How much charge puts ON¹⁴⁺'s 3dδ level at −8?

An electron in ℝ³ has H = −½Δ − λ(8/r_A + 7/r_B) in atomic units, with A and B fixed 0.5 apart. 3dδ is the lowest level with axial angular momentum 2. We enclose the coupling λ at which its energy is −8.

Bounds are rounded outwards (lower ones down, upper ones up), and the denominator ⟨P·WP⟩ is rounded down. Gaps come from the printed bounds.

Put ξ = (r_A+r_B)/0.5, η = (r_B−r_A)/0.5 and ψ = (x+iy)²e^(−ξ)P(ξ,η), with AB along z. Times 2r_Ar_B, the equation becomes LP = λWP, with W = 7.5ξ + 0.5η ≥ 7 and
LP = −(ξ²−1)(P_ξξ − 2P_ξ) − 6ξ(P_ξ − P) − (1−η²)(P_ηη − P) + 6ηP_η.
L is symmetric for the weight [(ξ²−1)(1−η²)]²e^(−2ξ), under which ξ and η are independent, with ⟨ξ⟩ = 77/26, ⟨ξ²⟩ = 257/26, ⟨ξ³⟩ = 1927/52, ⟨ξ⁴⟩ = 2017/13, ⟨η²⟩ = 1/7, ⟨η⁴⟩ = 1/21, ⟨η⁶⟩ = 5/231 and ⟨η⁸⟩ = 5/429.

λ is the lowest eigenvalue of this problem, and Temple's bound needs a floor ρ under the second. The values of 1/λ are the eigenvalues of the attraction relative to −½Δ + 8. For one charge Z they are (1/4)Z times 1/3 (once), 1/4, 1/5, …, from hydrogen's levels at m = 2. By Weyl's inequality, the sum's second is at most A's second plus B's first. So 1/λ₂ ≤ (2)(1/4) + (7/4)(1/3), and ρ = 12/13 will do. Adding the two top ones already gives λ ≥ 4/5.

L acts as
L(1) = 1 + 6ξ − η²,
L(ξ) = −2 − 5ξ + 8ξ² − ξη²,
L(η²) = −2 + 15η² + 6ξη² − η⁴,
L(η) = 7η + 6ξη − η³,
so P = 22 + ξ + 2η + 2η² has LP = 16 + 127ξ + 14η + 8ξ² + 12ξη + 8η² + 11ξη² − 2η³ − 2η⁴ and WP = 165ξ + 11η + 7.5ξ² + 15.5ξη + η² + 15ξη² + η³.
Then ⟨P·LP⟩/⟨P·WP⟩ ≈ 12261.86/14636.07, the mean, is between 0.83778 and 0.83779, so λ ≤ 0.83779. The residual f = LP − 0.84WP is
16 − 11.6ξ + 4.76η + 1.7ξ² − 1.02ξη + 7.16η² − 1.6ξη² − 2.84η³ − 2η⁴.
Averaged over η, f² is about 289.676 − 402.099ξ + 197.687ξ² − 40.2171ξ³ + 2.89000ξ⁴, and its exact coefficients give ⟨f²⟩ ≤ 11.0. The variance is at most ⟨f²/W⟩/⟨P·WP⟩, and W ≥ 7 puts that under 11.0/(7×14636.07) ≤ 0.000108. Temple's bound, mean − variance/(ρ − mean), is λ ≥ 0.83778 − 0.000108/(12/13 − 0.83779) ≥ 0.8365.

Goerisch's device recovers what W ≥ 7 wastes: for any polynomial w, ⟨f²/W⟩ ≤ 2⟨fw⟩ − ⟨Ww²⟩ + ⟨(f−Ww)²⟩/7. From 1.58 at w = 0, the best w of degrees (0,1) in ξ and η gives 1.44 (λ ≥ 0.83662), (1,2) gives 0.915 (λ ≥ 0.83704), (1,4) gives 0.910 (λ ≥ 0.83705), (2,6) gives 0.531 (λ ≥ 0.83735) and (4,8) gives 0.426 (λ ≥ 0.83743).

At w = 0, dropping any term but the 22 from 22 + ξ + 2η + 2η² leaves [0.8304, 0.8384] without ξ, [0.8344, 0.8379] without 2η² and [0.8348, 0.8380] without 2η.

Lehmann's method maximizes Temple's bound over all P of given degrees in ξ and η, still with ρ = 12/13. The small w has the same degrees as P, and the large w, which the gap refers to, one more in ξ and two more in η. Each row raises whichever degree turns out to help more.
degrees | λ ≥ (small w) | λ ≥ (large w) | λ ≤ | gap/λ | time
(0,0) | 0.8286 | 0.8342 | 0.8386 | 0.53% | 1 ms
(1,0) | 0.8335 | 0.8363 | 0.8381 | 0.21% | 2 ms
(1,1) | 0.8351 | 0.8367 | 0.8379 | 0.14% | 4 ms
(1,2) | 0.83713 | 0.83743 | 0.83778 | 0.042% | 7 ms
(2,2) | 0.837630 | 0.837683 | 0.837749 | 0.0079% | 20 ms
(3,2) | 0.837716 | 0.837729 | 0.837746 | 0.0020% | 30 ms
(4,2) | 0.8377339 | 0.8377396 | 0.8377452 | 0.00067% | 40 ms
(5,2) | 0.8377382 | 0.8377422 | 0.8377451 | 0.00035% | 60 ms
(5,3) | 0.8377427 | 0.8377437 | 0.8377450 | 0.00016% | 0.1 s

By scaling, charges 8 and 7 at the distance 0.5λ have the energy (−8)/λ². By the virial theorem, distance times energy falls as they part, so ON¹⁴⁺ at 0.5 has 3dδ below (−8)/0.837745 ≤ −9.549.